A Landau-level droplet of nine spin-polarized fermions at L = 48 with Gaussian repulsion: bounds from smaller clusters

Nine spin-polarized fermions in the plane are restricted to one Landau level, with orbitals of angular momentum 0, 1, 2, … and total angular momentum L = 48, which leaves 73 states. A pair of relative angular momentum m (odd) has the energy V_m = (1/2)^m, as for a Gaussian potential in the lowest level. Bound the least interaction energy E.

Bounds are rounded outwards (lower ones down, upper ones up), the certificate's constant down, and the first term of each S(x) up. Gaps come from the printed numbers.

The energy is Σ V_m n_m, where n_m ≥ 0 is the mean number of pairs with that m, so conditions on the n_m bound it from below. The m of the 36 pairs sum to 9/2 times the part of L that isn't in the centre of mass, so Σ m n_m ≤ 9·48/2 = 216, a mean m ≤ 6. The optimum, on the convex hull of V_m, is n₅ = 18 and n₇ = 18, with V₅ = 1/32 and V₇ = 1/128, so E ≥ 18·(1/32) + 18·(1/128) → 0.70.

The guiding-centre structure factor at wave number √x is a mean square. Averaged over directions, that says S(x) = 4.5 exp(x/2) + Σ n_m L_m(x) ≥ 0, with Laguerre's L_m. With the first term rounded up, that optimum has S(0.6) ≈ 6.08 + 18·(−0.534) + 18·(−0.504) ≈ −12.6. Imposing it at 19 points up to x = 5 gives 4.10, at n₁ ≈ 4.06, n₃ ≈ 16.32, n₇ ≈ 3.02, n₉ ≈ 5.50 and n₁₃ ≈ 7.10 (rounded afterwards). The rounded certificate is V_m ≥ 0.4048 − 0.0317 m + 0.452 L_m(0.6) + 0.0632 L_m(1.5) + 0.0225 L_m(2) for m = 1, 3, …, 47, so E ≥ 36·0.4048 − 0.0317·216 − 0.452·6.08 − 0.0632·9.53 − 0.0225·12.24 ≥ 4.09. The unrounded certificate, which isn't printed, proves the stronger 4.10.

Clusters give another bound. Let e_k(M) be the least energy of k particles with angular momentum M. Any k of the nine have the same energy per pair as the whole, and a mean internal M ≤ 48(k − 1)/8, so the lower convex hull of e_k over all M ≤ 48 bounds that energy. Only M near the mean are listed, but the hull also takes in the others, bounded by diagonalization or by the hull for k − 1.
k = 3, mean M ≤ 12: for M = 7 to 17, e₃ ≥ 0.5332, 0.531, 0.2111, 0.2111, 0.2111, 0.0885, 0.0885, 0.0885, 0.0354, 0.0354, 0.0354. The hull rests on M = 12, so E ≥ (36/3)·0.0885 ≥ 1.06.
k = 4, mean M ≤ 18: for M = 13 to 23, e₄ ≥ 0.9373, 0.6183, 0.6183, 0.6068, 0.592, 0.3196, 0.3196, 0.3109, 0.2966, 0.1796, 0.1796. The hull rests on M = 18, so E ≥ (36/6)·0.3196 ≥ 1.91.
k = 5, mean M ≤ 24: for M = 19 to 29, e₅ ≥ 1.4661, 1.2033, 1.2033, 1.0377, 1.0377, 1.0081, 0.7468, 0.7468, 0.719, 0.7013, 0.6647. The hull rests on M = 20 and 25, so E ≥ (36/10)·[(1/5)·1.2033 + (4/5)·0.7468] ≥ 3.01.
k = 6, mean M ≤ 30: for M = 25 to 35, e₆ ≥ 2.0822, 2.0822, 1.9094, 1.9094, 1.7652, 1.5104, 1.5104, 1.5104, 1.3296, 1.3296, 1.1066. The hull rests on M = 30, so E ≥ (36/15)·1.5104 ≥ 3.62.
k = 7, mean M ≤ 36: for M = 31 to 41, e₇ ≥ 3.171, 3.0451, 2.8093, 2.8093, 2.6904, 2.5002, 2.5002, 2.3421, 2.1193, 2.1193, 2.0189. The hull rests on M = 33 and 39, so E ≥ (36/21)·[(1/2)·2.8093 + (1/2)·2.1193] ≥ 4.22.
k = 8, mean M ≤ 42: for M = 37 to 47, e₈ ≥ 4.5086, 4.3022, 4.1521, 3.9115, 3.8154, 3.6206, 3.6206, 3.5253, 3.3539, 3.1133, 3.1133. The hull rests on M = 42, so E ≥ (36/28)·3.6206 ≥ 4.65.

From above, the best single configuration, in the orbitals 0, 1, 2, 5, 6, 7, 8, 9, 10, has n₁, n₃, …, n₁₅ ≈ 8.44, 7.43, 5.62, 4.44, 2.98, 2.17, 2.00, 1.65 and, from all its unrounded n_m, E ≤ 5.37. Diagonalization gives 7.66, 7.99, 5.97, 4.37, 3.11, 2.34, 1.75, 1.30 and E ≤ 5.06.
bound | largest matrix | E ≥ | gap/5.06 | time
pairs | 1 | 0.70 | 86% | –
pairs and S(x) | 1 | 4.10 | 19% | 10 ms
k = 3 | 24 | 1.06 | 79% | 9 ms
k = 4 | 84 | 1.91 | 62% | 10 ms
k = 5 | 427 | 3.01 | 41% | 0.1 s
k = 6 | 931 | 3.62 | 28% | 0.6 s
k = 7 | 1175 | 4.22 | 17% | 1 s
k = 8 | 434 | 4.65 | 8.1% | 90 ms

For L = 45 to 50, the best of these methods, rerun at each L (reaching k = 8, 8, 8, 8, 5 and 5, with clusters capped at 1,600 states), put E in [5.14, 5.49], [4.98, 5.45], [4.81, 5.29], [4.65, 5.06], [3.96, 4.94], [3.81, 4.74].